Bazley's bounds for two electrons on a 3-sphere, with truncated Coulomb repulsion

Two electrons on the surface of a 3-sphere in ℝ⁴ have H = −½(∇₁² + ∇₂²) + V, with V = 10/(1 + r) along the chord r, for unit radius. E is the lowest level of symmetry ¹D°, whose states are functions of r times (x₁y₂ − x₂y₁)(z₁ − z₂) + (x₁z₂ − x₂z₁)(y₁ − y₂).

Bounds are rounded outwards (lower ones down, upper ones up). Gaps come from the printed numbers.

Write the state as f(r) times the free state with orbital momenta 1 and 2. On f, H = 11/2 + K + V, and means ⟨…⟩ have the weight r⁶(4 − r²)^(3/2) on [0, 2]. Here Krᵏ = ¼k(k + 10) rᵏ − k(k + 5) rᵏ⁻², so Kr² = −14 + 6r² and Kr⁴ = −36r² + 14r⁴. ⟨Krᵏ⟩ = 0 and ⟨r⟩ = μ = (16384/3465)/π ≈ 1.505105 give ⟨r²⟩ = 7/3, ⟨r³⟩ = (32/13)μ, ⟨r⁴⟩ = 6, ⟨r⁵⟩ = (256/39)μ, ⟨r⁶⟩ = 33/2, ⟨r⁷⟩ = (4096/221)μ, ⟨r⁸⟩ = 143/3 and ⟨r⁹⟩ = (229376/4199)μ.

K has eigenfunctions f₀ = 1, f₁ = 1 − (3/7)r² and f₂ = 1 − r² + (2/9)r⁴, at 0, 6 and 14, and ⟨f₁²⟩ = ⟨1 − (6/7)r² + (9/49)r⁴⟩ = 1 − 2 + 54/49 = 5/49 and ⟨f₂²⟩ = ⟨1 − 2r² + (13/9)r⁴ − (4/9)r⁶ + (4/81)r⁸⟩ = 1 − 14/3 + 26/3 − 22/3 + 572/243 = 5/243. If P projects on the first n, Schwarz's inequality gives Bazley's V ≥ P(PV⁻¹P)⁻¹P. K plus this smaller operator is an n × n matrix with all other levels untouched, so its levels are lower bounds. V⁻¹ = (1 + r)/10 needs
⟨f₀|1 + r|f₀⟩ = ⟨1 + r⟩ = 1 + μ
⟨f₀|1 + r|f₁⟩ = ⟨1 + r − (3/7)r² − (3/7)r³⟩ = 1 + μ − 1 − (96/91)μ = −(5/91)μ
⟨f₁|1 + r|f₁⟩ = ⟨1 + r − (6/7)r² − (6/7)r³ + (9/49)r⁴ + (9/49)r⁵⟩ = 5/49 + (61/637)μ
⟨f₀|1 + r|f₂⟩ = ⟨1 + r − r² − r³ + (2/9)r⁴ + (2/9)r⁵⟩ = −(1/351)μ
⟨f₁|1 + r|f₂⟩ = ⟨1 + r − (10/7)r² − (10/7)r³ + (41/63)r⁴ + (41/63)r⁵ − (2/21)r⁶ − (2/21)r⁷⟩ = −(407/41769)μ
⟨f₂|1 + r|f₂⟩ = ⟨1 + r − 2r² − 2r³ + (13/9)r⁴ + (13/9)r⁵ − (4/9)r⁶ − (4/9)r⁷ + (4/81)r⁸ + (4/81)r⁹⟩ = 5/243 + (6359/340119)μ.
Normalized, V⁻¹ ≈ [[0.2505, −0.02589, −0.002989], [−0.02589, 0.2412, −0.03201], [−0.002989, −0.03201, 0.2368]], which is inverted before rounding.
n = 1 gives the level 10/(1 + μ) ≈ 3.992 < 6, so E − 11/2 ≥ 3.991.
For n = 2, inverting and adding K gives [[4.0366, 0.4332], [0.4332, 10.1916]], with lowest eigenvalue 7.1141 − √(3.0775² + 0.4332²) ≈ 4.006 < 14, so E − 11/2 ≥ 4.006.
For n = 3, inverting and adding K gives [[4.0395, 0.4483, 0.1116], [0.4483, 10.2706, 0.5830], [0.1116, 0.5830, 18.3039]], with lowest eigenvalue 4.007 < 24, so E − 11/2 ≥ 4.007.

Rayleigh–Ritz in the same functions gives upper bounds. Here are the bounds on E − 11/2, with gaps relative to V's shift of this level, about 4.01.
n | lower | upper | gap
1 | 3.991 | 4.040 | 1.2%
2 | 4.0062 | 4.0077 | 0.037%
4 | 4.007190 | 4.007225 | 0.00087%
8 | 4.00721973 | 4.00722015 | 1.0×10⁻⁵%
16 | 4.0072201182 | 4.0072201205 | 5.7×10⁻⁸%
Altogether 9.5072201182 ≤ E ≤ 9.5072201205.